Temple and Schur bounds for Mn₃ as a triangle

All 3 sites are Mn³⁺ (s = 2). H = Σ J Sᵢ·Sⱼ over 3 bonds (model values, cm⁻¹):
J = 22 on 1–2
J = 20 on 2–3
J = 16 on 1–3
Bound E(S), the lowest energy of total spin S, and find the ground state's spin.

Bounds are rounded outwards (lower ones down, upper ones up), and the terms of Schur's sum are rounded up. Errors and differences come from the printed numbers.

With S(…) summing spins, H is H₀ = 16 S₁·S₃ + 20 S(1,3)·S₂ plus V = 2 S₁·S₂. If S(1,3) has spin a, H₀ has Kambe's levels ε = −2 a(a+1) + 10 S(S+1) − 156. Also 2 S₁·S₂ ≥ −2×2×(2 + 1) = −12.

By Weyl, a sector's nth level is at least its nth ε − 12; ρ is this bound for n = 2. Its first Kambe state has ⟨H⟩ = η ≥ E, where each bond of V adds J × projection factors × the dot product of the groups it joins. V's squared elements w to other states follow from 6j symbols, and only nonzero ones are listed. Temple gives E ≥ η − Σw/(ρ − η) if η < ρ. The Schur complement gives E ≥ L if L < ρ and Σ w/(ε − 12 − L) ≤ η − L.

S = 1, 3 multiplets: a = 3 at ε = −160, 2 at −148, 1 at −140.
  η = −160 + 2×(1/2)×(−8) = −168, and ρ = −160.
  To a = 2 at −148: w = 2²×8/5 = 6.4
  Temple: E ≥ −168 − 6.4/8 ≥ −168.800.
  Schur: L = −168.733 works, as 6.4/8.733 ≤ 0.7329 ≤ 0.733.

S = 0, 1 multiplet: a = 2 at ε = −168.
  η = −168 + 2×(1/2)×(−6) = −174, which is E.

Diagonalization certifies −168.4286 ≤ E(1) ≤ −168.4285. Errors from that upper end, relative to η − E ≈ −168 + 168.4285 = 0.4285, with Schur and Ritz keeping the lowest Kambe states exactly:
  Weyl: ≥ −172 (833%)
  Temple: ≥ −168.800 (87%)
  1 state: ≥ −168.733 (71%), ≤ −168 (100%)
  2 states: ≥ −168.4363 (1.8%), ≤ −168.415 (3.2%)
Second-order perturbation theory, −168 − 6.4/12 ≈ −168.533, is too low by 24% of η − E.

For other spins Weyl gives E(2) ≥ −148 from a = 4, E(3) ≥ −88 from a = 4, E(4) ≥ −8 from a = 4, and no less for the rest. So S = 0 is lowest, by between −168.4286 + 174 = 5.5714 and −168.4285 + 174 = 5.5715 cm⁻¹.